The anatomy of a DQG certificate for SCHNO, (10e, 8o)

The model geometry is planar Cs, with these bond lengths in Å: C–S 1.73; C–N 1.27; N–O 1.17; C–H 1.07. Angles: C–N–O 180°, S–C–N 108°, H–C–N 123°. H is the Coulomb Hamiltonian of 10 electrons in the 8 natural orbitals of a ¹A′ CASSCF/cc-pVDZ solution, with 14 inner orbitals (13 a′, 1 a″) kept full. This finite model is defined by its integrals in double precision, and its lower bounds say nothing about the continuum.

Orbitals (Cs labels; main atomic weights):
1 (a″): π(C–S); S 3p 84%, C 2p 14%
2 (a″): π(N–O); O 2p 69%, N 2p 28%
3 (a′): σ(C–H); C 2p 43%, H 1s 38%
4 (a″): mixed π; N 2p 43%, C 2p 32%
5 (a′): in-plane π(N–O); O 2p 62%, N 2p 33%
6 (a′): in-plane π*(N–O); N 2p 52%, O 2p 36%
7 (a″): π*(C–S, C–N); C 2p 52%, N 2p 29%
8 (a′): σ*(C–H); H 1s 55%, C 2p 22%

The determinant Φ with occupations |22222000⟩ lies at −565.1123 hartree. E is H's lowest singlet eigenvalue, in millihartree (mEh) from there, and −E will be called the correlation energy. Which spin and symmetry blocks of the D, Q and G conditions carry the lower bound, and which squares hold its slack?

Energy bounds are rounded outwards (lower ones down, upper ones up). The gaps and percentages that follow come from the printed numbers, except the channels' shares in Φ and Ψ, which are rounded to add up to 100%.

⟨H⟩ is linear in the one- and two-electron density matrices (the moments), so its minimum under conditions that every state obeys is a lower bound, here certified in interval arithmetic. The minimizing moments are called the optimum. With annihilators a, occupations n = a†a and their total N, ⟨B†B⟩ ≥ 0 for any linear combination B of monomials aa (D), a†a† (Q) or a†a (G). For aaa (T1) or a†aa (T2), the three-electron terms cancel in ⟨B†B + BB†⟩ ≥ 0. T2′ is ⟨B†B + CC†⟩ ≥ 0, where C is of type a†aa and B adds single annihilators to it. The moments are spin-invariant, and obey the sum rules ⟨X(N − 10)⟩ = ⟨XS_z⟩ = 0 for X = 1 or a†a. So the 10 electrons form 15 singlet and 30 triplet pairs, and the 6 holes 6 and 9. The singlet operators are P(p,q) = (a_p↑a_q↓ + a_q↑a_p↓)/√2, P(p,p) = a_p↑a_p↓ and C(p,q) = (a†_p↑a_q↑ + a†_p↓a_q↓)/√2, and the triplets are represented by R(p,q) = a_p↑a_q↑ and M(p,q) = a†_p↑a_q↓. Each condition thus splits into a singlet and a triplet channel, which are matrices with a row for each operator.

Full CI (600 ¹A′ functions) gives a state Ψ with the leading weights |22222000⟩ 0.908, |22220200⟩ 0.034, |22202020⟩ 0.028, |21221110⟩ 0.012, |22022002⟩ 0.0061, |22112110⟩ 0.0019 and occupations 1.997, 1.983, 1.981, 1.936, 1.913, 0.090, 0.083, 0.016. Ψ proves E ≤ −106.128 and is numerically exact, so a lower bound's gap to that is its own slack. DQG gives E ≥ −116.32 in 0.2 s, a gap of 10.192 mEh, or 9.6% of the correlation energy.

The multipliers found write H − L = Σ w B†B, with L the bound and w ≥ 0 in mEh, up to the sum rules and the spin average. So in Φ the squares add up to −L = 116.32 mEh. These are the largest, with the leading terms of each normalized B (all such details are uncertified).
block | terms of B that annihilate Φ | its other terms | w | ⟨B†B⟩ in Φ | product
G singlet A′ | 0.66 C(5,6) + 0.45 C(2,7) + 0.29 C(4,7) + … | 0.17 C(6,5) − 0.13 C(3,3) + 0.12 C(4,4) + 0.09 C(7,2) + 0.05 C(7,4) + … | 816 | 0.042 | 34.3
G singlet A′ | 0.44 C(8,8) − 0.42 C(4,7) + 0.35 C(5,6) + … | 0.41 C(3,3) − 0.25 C(5,5) − 0.22 C(2,2) − 0.10 C(7,4) + 0.10 C(6,5) + … | 1245 | 0.024 | 29.9
G singlet A′ | 0.91 C(3,8) − 0.20 C(8,8) + … | −0.18 C(3,3) + 0.10 C(4,4) + 0.09 C(8,3) + 0.06 C(5,5) + 0.05 C(2,2) + … | 859 | 0.010 | 8.59
G singlet A′ | 0.67 C(4,7) + 0.37 C(8,8) + 0.18 C(2,7) + … | 0.39 C(3,3) − 0.24 C(1,1) − 0.18 C(4,4) + 0.12 C(7,4) − 0.06 C(6,3) + … | 241 | 0.019 | 4.58
That is 67% of the sum.

In Ψ they add up to the gap, and the bound would be exact if every B annihilated Ψ. These are the largest there.
block | terms of B that annihilate Φ | its other terms | w | ⟨B†B⟩ in Ψ | product
G singlet A′ | 0.44 C(8,8) − 0.42 C(4,7) + 0.35 C(5,6) + … | 0.41 C(3,3) − 0.25 C(5,5) − 0.22 C(2,2) − 0.10 C(7,4) + 0.10 C(6,5) + … | 1245 | 0.0011 | 1.37
G singlet A′ | 0.66 C(5,6) + 0.45 C(2,7) + 0.29 C(4,7) + … | 0.17 C(6,5) − 0.13 C(3,3) + 0.12 C(4,4) + 0.09 C(7,2) + 0.05 C(7,4) + … | 816 | 0.0014 | 1.14
G singlet A′ | 0.67 C(4,7) + 0.37 C(8,8) + 0.18 C(2,7) + … | 0.39 C(3,3) − 0.24 C(1,1) − 0.18 C(4,4) + 0.12 C(7,4) − 0.06 C(6,3) + … | 241 | 0.0023 | 0.554
G singlet A″ | 0.51 C(1,3) − 0.48 C(3,7) + 0.45 C(3,4) + … | −0.02 C(6,4) − 0.01 C(7,3) + 0.01 C(8,4) | 208 | 0.0024 | 0.499
That is 35% of the sum.

Each channel's share of those two sums, over all its squares before rounding, and the bound without it:
channel | rows | in Φ | in Ψ | E ≥ without it | factor on the gap
D singlet | 36 | 5% | 4% | −117.61 | ×1.13
D triplet | 28 | < 1% | 2% | −116.58 | ×1.03
Q singlet | 36 | 16% | 14% | −135.1 | ×2.84
Q triplet | 28 | 1% | 10% | −124.11 | ×1.76
G singlet | 64 | 68% | 58% | −421 | ×30.9
G triplet | 64 | 10% | 12% | −119.90 | ×1.35

Without the G singlet, the optimum violates G, for example on orbitals 4 [mixed π], 6 [in-plane π*(N–O)], 7 [π*(C–S, C–N)] and 8 [σ*(C–H)]. Take B₁ = n₆↑, B₂ = n₈↓ and B₃ = a†₄↑a₇↑.
rounded mean of | Ψ | optimum
B₁†B₁ = n₆↑ | 0.045 | 0.384
B₂†B₂ = n₈↓ | 0.008 | 0.322
B₃†B₃ = (1−n₄↑)n₇↑ = n₇↑ − n₄↑n₇↑ | 0.032 | 0.172
B₁†B₂ = n₆↑n₈↓ | 0.000 | 0.304
B₁†B₃ = n₆↑a†₄↑a₇↑ | 0.003 | −0.159
B₂†B₃ = n₈↓a†₄↑a₇↑ | 0.000 | 0.146
For B = B₁ − B₂ + B₃, the last column gives ⟨B†B⟩ = 0.384 + 0.322 + 0.172 − 2×0.304 − 2×0.159 − 2×0.146 = −0.340, against 0.091 in Ψ.

Without the Q singlet, the optimum violates Q, for example on orbitals 5 [in-plane π(N–O)] and 6 [in-plane π*(N–O)]. Take B₁ = a†₆↑a†₆↓ and B₂ = a†₅↑a†₅↓.
rounded mean of | Ψ | optimum
B₁†B₁ = (1−n₆↑)(1−n₆↓) = 1 − n₆↑ − n₆↓ + n₆↑n₆↓ | 0.947 | 0.853
B₂†B₂ = (1−n₅↑)(1−n₅↓) = 1 − n₅↑ − n₅↓ + n₅↑n₅↓ | 0.036 | 0.006
B₁†B₂ = a₆↓a₆↑a†₅↑a†₅↓ = a†₅↑a†₅↓a₆↓a₆↑ | −0.181 | −0.194
In the last column the cross term's size exceeds the Cauchy–Schwarz limit √(0.853×0.006) = 0.072. For B = B₁ + 3B₂, ⟨B†B⟩ = 0.853 + 9×0.006 − 6×0.194 = −0.257, against 0.185 in Ψ.

Without the Q triplet, the optimum violates Q, for example on orbitals 5 [in-plane π(N–O)] and 6 [in-plane π*(N–O)]. For B = a†₅↑a†₆↑, B†B = (1−n₅↑)(1−n₆↑) = 1 − n₅↑ − n₆↑ + n₅↑n₆↑ has the rounded mean 0.000 in Ψ, but −0.012 in that optimum.

Without the G triplet, the optimum violates G, for example on orbitals 5 [in-plane π(N–O)] and 6 [in-plane π*(N–O)]. Take B₁ = a†₆↑a₅↓ and B₂ = a†₅↑a₆↓.
rounded mean of | Ψ | optimum
B₁†B₁ = n₅↓(1−n₆↑) = n₅↓ − n₅↓n₆↑ | 0.948 | 0.935
B₂†B₂ = (1−n₅↑)n₆↓ = n₆↓ − n₅↑n₆↓ | 0.036 | 0.036
B₁†B₂ = a†₅↓a₆↑a†₅↑a₆↓ = −a†₅↑a†₅↓a₆↓a₆↑ | 0.181 | 0.194
In the last column the cross term's size exceeds the Cauchy–Schwarz limit √(0.935×0.036) = 0.183. For B = B₁ − 5B₂, ⟨B†B⟩ = 0.935 + 25×0.036 − 10×0.194 = −0.105, against 0.038 in Ψ.

Without the D singlet, the optimum violates D, for example on orbitals 4 [mixed π] and 7 [π*(C–S, C–N)]. Take B₁ = a₄↓a₄↑ and B₂ = a₇↓a₇↑.
rounded mean of | Ψ | optimum
B₁†B₁ = n₄↑n₄↓ | 0.9647 | 0.9563
B₂†B₂ = n₇↑n₇↓ | 0.0326 | 0.0281
B₁†B₂ = a†₄↑a†₄↓a₇↓a₇↑ | −0.1650 | −0.1713
In the last column the cross term's size exceeds the Cauchy–Schwarz limit √(0.9563×0.0281) = 0.1639. For B = B₁ + 5B₂, ⟨B†B⟩ = 0.9563 + 25×0.0281 − 10×0.1713 = −0.0542, against 0.1297 in Ψ.

Dropping a single symmetry block of G gives these lower bounds, and factors on the gap.
symmetry | rows | singlet | triplet
A′ | 32 | −417 (×30.5) | −119.70 (×1.33)
A″ | 32 | −118.01 (×1.17) | −116.41 (×1.01)

Adding three-index channels to DQG, one at a time:
added | rows | E ≥ | gap closed | seconds
T1 doublet | 168 | −111.23 | 50% | 0.5
T1 quartet | 56 | −114.32 | 20% | 0.3
T2′ doublet | 520 | −106.619 | 95% | 3.4
T2′ quartet | 224 | −110.81 | 54% | 0.6
all four | 968 | −106.598 | 95% | 4.3